Moment hierarchy for a compass-type model on a bond-depleted body-centred cubic lattice, K = (−1, −1)

Spins 1/2 with Pauli matrices σ = (X, Y, Z) sit on an infinite body-centred cubic lattice with 1/2 of its bonds removed. Its 3D cell has four sites (A1, A2, B1, B2), and B1(0,1,0) is B1 shifted by (0,1,0) cells. Each cell's eight bonds form two symmetry classes:
class 1, K₁ = −1: x-bonds A1–B2, A2–B1(0,1,0); y-bonds A1–B2(1,1,1), A2–B1 (making chains)
class 2, K₂ = −1: x-bonds A1–A2, A1–A2(1,0,0); y-bonds A1–A2(0,−1,0), A1–A2(0,−1,−1) (making a connected net)
H = Σ K σᵞᵢσᵞⱼ counts each bond once. Here γ is the bond's own axis. Bound the ground-state energy per site, e.

Bounds and proved ranges are rounded outwards (lower ends down, upper ends up), and a tiny safety margin can shift even round values. Gaps and percentages come from the printed numbers.

Let k₁, k₂ be the means of ⟨σᵞσᵞ⟩ over each class. Then e = −k₁ − k₂. A symmetry that permutes the bonds' axes permutes X, Y and Z with them, by a rotation that includes time reversal if the permutation is odd. Squares give a first bound. Products are symmetrized, so that anticommuting strings cancel, and a string outside H is bounded by ±1.
Call A1 site 0 and B2, B2(1,1,1), A2, A2(1,0,0), A2(0,−1,0), A2(0,−1,−1) sites 1 to 6, with T₁ = X₀X₁+Y₀Y₂ and T₂ = X₀X₃+X₀X₄+Y₀Y₅+Y₀Y₆. For V = −3.5 + T₁ + 0.7 T₂,
  0 ≤ V² = 12.25 − 7T₁ − 4.9 T₂ + T₁² + 1.4 T₁T₂ + 0.49 T₂².
On average T₁ = 2k₁, T₂ = 4k₂, T₁² = 2, T₁T₂ ≤ 4 and T₂² ≤ 8, so −14k₁ − 19.6 k₂ ≥ −23.77.
Call B1 site 0 and A2(0,−1,0), A2 sites 1 to 2, with T₁ = X₀X₁+Y₀Y₂. For V = −1.4 + T₁,
  0 ≤ V² = 1.96 − 2.8 T₁ + T₁².
On average T₁ = 2k₁ and T₁² = 2, so −5.6 k₁ ≥ −3.96.
Multiplying by 5/98 and 5/98 and adding gives e ≥ −1.4148.

Any state bounds e from above. These repeat a unit along the given cell vectors, perhaps with commuting or disjoint gates on top, so that interval arithmetic can evaluate them on the infinite lattice.
optimized unit | repeated by | e ≤
four unentangled spins | (1,0,0) (0,1,0) (0,0,1) | −1 + 10⁻⁶
four spins with 8 commuting gates exp(−iθSᶻSᶻ), one a bond, in local axes | (1,0,0) (0,1,0) (0,0,1) | −1.1018
one 16-site cluster | (1,2,1) (1,1,2) (1,0,−1) | −1.0695
one 16-site cluster joined by three 4-site and one 3-site gate | (1,2,1) (1,1,2) (1,0,−1) | −1.0972

The matrix ⟨P†Q⟩ over any list of operators is positive semidefinite in every state. A ground state averaged over symmetries keeps its energy, so entries can be equated under translations and 4 point operations, and many vanish or coincide by spin symmetries and time reversal. Optimizing over the remaining entries, or moments, is a semidefinite program, whose dual certificate is verified in interval arithmetic. Lists are centred on A1 and B1, with 1 included, and reach is the sum of an operator's sites' distances from the centre, in bonds. For example, with A1, B2, B2(1,1,1), A2 as sites 0 to 3, the matrix's real part includes
P \ Q | X₀ | X₁ | X₃ | iZ₀Y₂
X₀ | 1 | k₁ | k₂ | k₁
X₁ | k₁ | 1 | ⟨X₁X₃⟩ | 0
X₃ | k₂ | ⟨X₁X₃⟩ | 1 | 0
iZ₀Y₂ | k₁ | 0 | 0 | 1

rung | operators added (how many at each centre) | moments | e ≥ | relative gap to −1.1018 | uncertified k₁, k₂ | seconds
1 | X, Y, Z to reach 1 (21+9); H's own bond strings to reach 1 (6+2) | 5 | −1.4143 | 28% | 0.71, 0.71 | <0.1
2 | X, Y, Z to reach 4 (429+297); H's own bond strings to reach 5 (92+48) | 528 | −1.4143 | 28% | 0.71, 0.71 | 0.2
3 | other Pauli strings on bonds to reach 3 (224+96) | 572 | −1.1906 | 8.1% | 0.63, 0.56 | 0.3
4 | products of spins two steps apart to reach 2 (306+90) | 1109 | −1.1657 | 5.8% | 0.62, 0.55 | 0.7
5 | three-spin products to reach 2 (405+27) | 1341 | −1.1649 | 5.7% | 0.61, 0.55 | 1
6 | other Pauli strings on bonds to reach 7 (1664+1152); three-spin products to reach 5 (2160+864) | 3958 | −1.1555 | 4.9% | 0.61, 0.55 | 13
Three-spin products live on connected triples.

Starting from rung 5's −1.1649, each group of operators is either dropped or extended by one shell, and the extensions' gains were used to choose rung 6:
operators | e ≥ if dropped | next reach (how many) | moments | e ≥ if extended
X, Y, Z | −1.1947 | not run | – | –
H's own bond strings | −1.1656 | 7 (208+144) | 2646 | −1.1641
other Pauli strings on bonds | −1.1835 | 5 (736+384) | 1475 | −1.1621
products of spins two steps apart | −1.1867 | 4 (1386+612) | 2547 | −1.1614
three-spin products | −1.1657 | 3 (999+297) | 1455 | −1.1629
Dropping X, Y, Z costs most, 0.0298 or 47% of that rung's gap. Of the extensions that were run, that of products of spins two steps apart gains most, 0.0035 or 5.5% of that rung's gap.

Rung 6 raises the −1.4148 worked out above to −1.1555, with a separate certificate that isn't printed. So −1.1555 ≤ e ≤ −1.1018, which is 0.1018 to 0.1555 below the unentangled state's −1. Diagonalizing 16 sites with periods (1,2,1) (1,0,1) (1,0,−1) gives an uncertified −1.1323. Minimizing and maximizing a mean under rung 5 and e ≤ −1.1018 bounds it too.
symmetry-averaged mean | rung 6, uncertified | best trial state | proved range
k₁ | 0.608 | 0.579 | 0.508 to 0.659
k₂ | 0.547 | 0.523 | 0.443 to 0.593

At other values of K₂, rung 5 and a state with commuting gates, its repeating unit and angles chosen afresh for each row, give these bounds, beside the rung's uncertified means:
K₂ | e ≥ | e ≤ | relative gap | k₁ | k₂
−1.75 | −1.5867 | −1.5021 | 5.6% | 0.59 | 0.57
−1.5 | −1.4446 | −1.3672 | 5.7% | 0.60 | 0.57
−1.25 | −1.3038 | −1.2336 | 5.7% | 0.60 | 0.56
−0.75 | −1.0286 | −0.9726 | 5.8% | 0.62 | 0.54
−0.5 | −0.8963 | −0.8475 | 5.8% | 0.64 | 0.52
0 | −0.6722 | −0.6249 | 7.6% | 0.67 | 0.00